Three different atoms in a one-dimensional trap

Atoms A, B and C of masses 2, 2 and 3 move on a continuous line, each in a harmonic trap with ħ = ω = 1. Pairs repel by gδ(x − x′), with g(AB) = 0, g(AC) = 3 and g(BC) = 10. E is the second level of even parity of the internal motion, without the centre of mass's ½.

Bounds are rounded outwards (lower ones down, upper ones up). Gaps come from the printed numbers.

In mass-scaled coordinates this is a plane oscillator, where a pair of reduced mass μ makes a δ line of strength γ = g√μ: 3√(6/5) = 3.2863 for AC and 10√(6/5) = 10.954 for BC. Each ordering fills a wedge of angle φ, with cos²φ = 1 × (6/5)/2² = 3/10 (56.79°) for BAC, cos²φ = 1 × (6/5)/2² = 3/10 (56.79°) for ABC and cos²φ = (6/5) × (6/5)/3² = 4/25 (66.42°) for ACB. Free levels are 1, 3, 3, 3, 5, 5, 5, 5, …, and hard cores on all three pairs give 1 + 180°/56.79° in BAC, so 3 ≤ E ≤ 4.170.

In the free states with (2, 0), (1, 1) and (0, 2) quanta along and across AB, √π V = 3.2863 × [[67/200, −0.0324, 63/200], [−0.0324, 63/100, 0.3564], [63/200, 0.3564, 107/200]] + 10.954 × [[67/200, 0.0324, 63/200], [0.0324, 63/100, −0.3564], [63/200, −0.3564, 107/200]] ≈ [[4.771, 0.248, 4.486], [0.248, 8.971, −2.733], [4.486, −2.733, 7.619]], with eigenvalues 1.049, 8.010 and 12.302, so first order estimates 3 + 1.049/√π = 3.592.

Weinstein weakens each line by letting it act on only n Hermite modes. With G their free resolvent, each negative eigenvalue of 1/γ + G(ε) is a level lifted above ε. One mode for each line lifts this level by less than 0.01.

Rayleigh–Ritz with polynomials in each wedge's polar coordinates gives upper bounds. Gaps are relative to the shift from 3, about 0.429.
n | trial functions | lower | upper | gap | time
1 | hard cores | 3.00 | 4.17 | 273% | 70 ms
2 | 19 | 3.421 | 3.451 | 7.0% | 70 ms
4 | 61 | 3.42824 | 3.42889 | 0.15% | 80 ms
8 | 127 | 3.42873 | 3.42886 | 0.030% | 0.11 s
16 | 271 | 3.428826 | 3.428858 | 0.0075% | 0.21 s
32 | 433 | 3.4288483 | 3.4288578 | 0.0022% | 0.48 s
So 3.4288483 ≤ E ≤ 3.4288578. Eight modes give 3.000 without AC (whose trial ⟨V⟩ is 0.176) and 3.000 without BC (whose trial ⟨V⟩ is 0.037).

The same methods enclose the other low levels of this symmetry.
level | free | bounds (lower at n = 8) | all cores hard
lowest | 1 | [2.4036, 2.4049] | 1 + 180°/66.42° ≈ 3.710 in ACB
third | 3 | [4.001140, 4.001144] | 1 + 180°/56.79° ≈ 4.170 in ABC
fourth | 3 | [4.3510, 4.3544] | 3 + 180°/66.42° ≈ 5.710 in ACB
fifth | 5 | [5.37618, 5.37652] | 3 + 180°/56.79° ≈ 6.170 in BAC
sixth | 5 | [5.540391, 5.540447] | 3 + 180°/56.79° ≈ 6.170 in ABC

Scaling all couplings:
g(AC), g(BC) | lower at n = 16 | upper
0.3, 1 | 3.0600935 | 3.0600945
1.5, 5 | 3.274468 | 3.274492
6, 20 | 3.553712 | 3.553735
30, 100 | 3.6771878 | 3.6771945